Ground-state bootstrap of a soft mode with three components

On the whole of ℝ³, with ħ = 1, H = ½(p_x² + p_y² + p_z²) + V and
  V = −0.5(x² + y² + z²) + 0.5(x² + y² + z²)² + 0.5(xy + yz + xz) − 0.5xyz.
Bound the ground energy E₀ on both sides.

Bounds, including derived ones, are rounded outwards (lower ones down, upper ones up). Widths, growth factors and percentages come from the printed numbers, and keep two significant digits.

Expanded, V = 0.5x⁴ + x²y² + x²z² + 0.5y⁴ + y²z² + 0.5z⁴ − 0.5xyz − 0.5x² + 0.5xy + 0.5xz − 0.5y² + 0.5yz − 0.5z². The ground state is invariant under (y, z) → (z, y) and (x, y) → (y, x). The partial derivatives of V are
  V_x = 2x³ + 2xy² + 2xz² − 0.5yz − x + 0.5y + 0.5z
  V_y = 2x²y + 2y³ + 2yz² − 0.5xz + 0.5x − y + 0.5z
  V_z = 2x²z + 2y²z + 2z³ − 0.5xy + 0.5x + 0.5y − z
Stationarity, ⟨[H, O]⟩ = 0, gives
  O = xp_x: ⟨p_x²⟩ = 2⟨x⁴⟩ + 2⟨x²y²⟩ + 2⟨x²z²⟩ − 0.5⟨xyz⟩ − ⟨x²⟩ + 0.5⟨xy⟩ + 0.5⟨xz⟩
  O = p_x: 2⟨x³⟩ + 2⟨xy²⟩ + 2⟨xz²⟩ − 0.5⟨yz⟩ − ⟨x⟩ + 0.5⟨y⟩ + 0.5⟨z⟩ = 0
So E₀ = ⟨ε⟩, with ε = 1.5x⁴ + 3x²y² + 3x²z² + 1.5y⁴ + 3y²z² + 1.5z⁴ − 1.25xyz − x² + xy + xz − y² + yz − z².

Every state has ⟨O†O⟩ ≥ 0, and the ground state also has ⟨O†[H, O]⟩ ≥ 0, as O cannot lower its energy. For O = ∂_x + W, with a polynomial W, these are ⟨P⟩ ≥ 0 and ⟨N⟩ ≥ 0, where
  P = xV_x + W² − W_x, N = ½V_xx − 2WV_x + 0.5|∇W|², and likewise in the other variables.

From below:
  O = ∂_x + 1.2x + 0.2y + 0.2z − 0.1yz: P₁ = 2x⁴ + 2x²y² + 2x²z² + 0.01y²z² − 0.74xyz − 0.04y²z − 0.04yz² + 0.44x² + 0.98xy + 0.98xz + 0.04y² + 0.08yz + 0.04z² − 1.2
  O = ∂_y + 0.2x + 1.2y + 0.2z − 0.1xz: P₂ = 2x²y² + 0.01x²z² + 2y⁴ + 2y²z² − 0.04x²z − 0.74xyz − 0.04xz² + 0.04x² + 0.98xy + 0.08xz + 0.44y² + 0.98yz + 0.04z² − 1.2
  O = ∂_z + 0.2x + 0.2y + 1.2z − 0.1xy: P₃ = 0.01x²y² + 2x²z² + 2y²z² + 2z⁴ − 0.04x²y − 0.04xy² − 0.74xyz + 0.04x² + 0.08xy + 0.98xz + 0.04y² + 0.98yz + 0.44z² − 1.2
  ε − 0.5P₁ − 0.5P₂ − 0.5P₃ = 0.5x⁴ + 0.995x²y² + 0.995x²z² + 0.5y⁴ + 0.995y²z² + 0.5z⁴ + 0.02x²y + 0.02x²z + 0.02xy² − 0.14xyz + 0.02xz² + 0.02y²z + 0.02yz² − 1.26x² − 0.02xy − 0.02xz − 1.26y² − 0.02yz − 1.26z² + 1.8
This is 0.94 plus a sum of squares, whose exact Gram matrix has size 9.
Hence E₀ ≥ 0.94.

From above:
  O = ∂_x + 2.1x: N₄ = −8.4x⁴ − 8.4x²y² − 8.4x²z² + 2.1xyz + 7.2x² − 2.1xy − 2.1xz + y² + z² + 1.705
  O = ∂_y + 2.1y: N₅ = −8.4x²y² − 8.4y⁴ − 8.4y²z² + 2.1xyz + x² − 2.1xy + 7.2y² − 2.1yz + z² + 1.705
  O = ∂_z + 2.1z: N₆ = −8.4x²z² − 8.4y²z² − 8.4z⁴ + 2.1xyz + x² − 2.1xz + y² − 2.1yz + 7.2z² + 1.705
  −ε − 0.23N₄ − 0.23N₅ − 0.23N₆ + 0.01V_x + 0.01V_y + 0.01V_z = 0.432x⁴ + 0.864x²y² + 0.864x²z² + 0.432y⁴ + 0.864y²z² + 0.432z⁴ + 0.02x³ + 0.02x²y + 0.02x²z + 0.02xy² − 0.199xyz + 0.02xz² + 0.02y³ + 0.02y²z + 0.02yz² + 0.02z³ − 1.116x² − 0.039xy − 0.039xz − 1.116y² − 0.039yz − 1.116z² − 1.17645
This equals −2 + vᵀGv, where the positive pivots of G's Gaussian elimination show that it is a sum of squares:
  v = (z², yz, xz, x² + y², z, y, x, 1), G = [0.432, 0, 0, 0.391, 0.01, −0.0049, −0.0049, −0.564; 0, 0.082, 0, 0, 0.0149, 0.0188, −0.0498, −0.0113; 0, 0, 0.082, 0, 0.0149, −0.0497, 0.0188, −0.0113; 0.391, 0, 0, 0.432, −0.0088, 0.01, 0.01, −0.578; 0.01, 0.0149, 0.0149, −0.0088, 0.012, −0.0082, −0.0082, 0; −0.0049, 0.0188, −0.0497, 0.01, −0.0082, 0.04, −0.0195, 0; −0.0049, −0.0498, 0.0188, 0.01, −0.0082, −0.0195, 0.04, 0; −0.564, −0.0113, −0.0113, −0.578, 0, 0, 0, 0.82355], pivots ≈ 0.43, 0.082, 0.082, 0.078, 0.0023, 0.0025, 0.0024, 0.023
Hence E₀ ≤ 2.

Give weight 1 to x, y and z and weight 2 to each momentum. Both conditions, for all O up to a total weight, and stationarity, for products of two such O, form a semidefinite program in the moments. Its least and greatest ⟨H⟩ bound E₀, and its duals are checked exactly. The width between the bounds is relative to the zero-point energy, E₀ − min V ≈ 1.73.

constraints | free moments | lower | upper | width | seconds
⟨V⟩ with position moments only | 10 | −0.3340 | none | — | 0.02
weight 2, without ⟨O†[H, O]⟩ ≥ 0 | 9 | 1.00 | none | — | 0.03
weight 2 (13 operators) | 12 | 1.00 | 1.89 | 0.51 | 0.05
weight 3 (32 operators) | 31 | 1.3856 | 1.482 | 0.056 | 0.2
weight 4 (71 operators) | 58 | 1.391225 | 1.3924 | 6.8×10⁻⁴ | 1
weight 5 (140 operators) | 114 | 1.39125827 | 1.3912595 | 7.1×10⁻⁷ | 14

Trial states give E₀ ≤ 1.433 (Hartree product) and E₀ ≤ 1.39125836 (24 oscillator states a variable). The bootstrap's upper bound passes the first at weight 4.

With constraints left out at weight 4, each bound's distance from the opposite end of the best interval, [1.39125827, 1.39125836], grows by the factor in brackets:

restriction | lower | upper
momenta appear in no product | 1.374 (×520) | 1.87 (×420)
no O above weight 2 mixes variables | 1.340 (×1500) | 1.58 (×170)
no O above weight 2 mixes three variables | 1.391218 (×1.2) | 1.3935 (×2.0)
⟨O†O⟩ only without momenta | 1.24 (×4500) | 1.456 (×57)
⟨O†[H, O]⟩ ≥ 0 only to weight 3, stationarity kept | 1.3856 (×170) | 1.482 (×79)

The same constraints bound other means. The further columns are uncertified.

mean of | certified at weight 4 | a loose optimum at weight 2, without ⟨O†[H, O]⟩ ≥ 0 | Hartree product state
x | [−0.00442, −0.00414] | −0.0076 | 0 within 10⁻⁴
x² | [0.35152, 0.35212] | 0.43 | 0.34
xy | [−0.03165, −0.03136] | −0.058 | 0 within 10⁻⁴
x⁴ | [0.33778, 0.33849] | 0.20 | 0.31
p_x² | [0.74654, 0.74698] | 0.61 | 0.75

The variance of x is at least 0.351, so the dipole sum rule makes its polarizability at least 4 × 0.351² ≥ 0.492. A Gaussian with variances 0.33, 0.33 and 0.33 gives E₀ ≤ 1.4582, above the best upper bound by 3.9% of the zero-point energy. The harmonic approximation min V + ½Σω, with min V ≈ −0.334 and ω ≈ 0.75, 1.33, 1.79, gives 1.601, which is provably too high.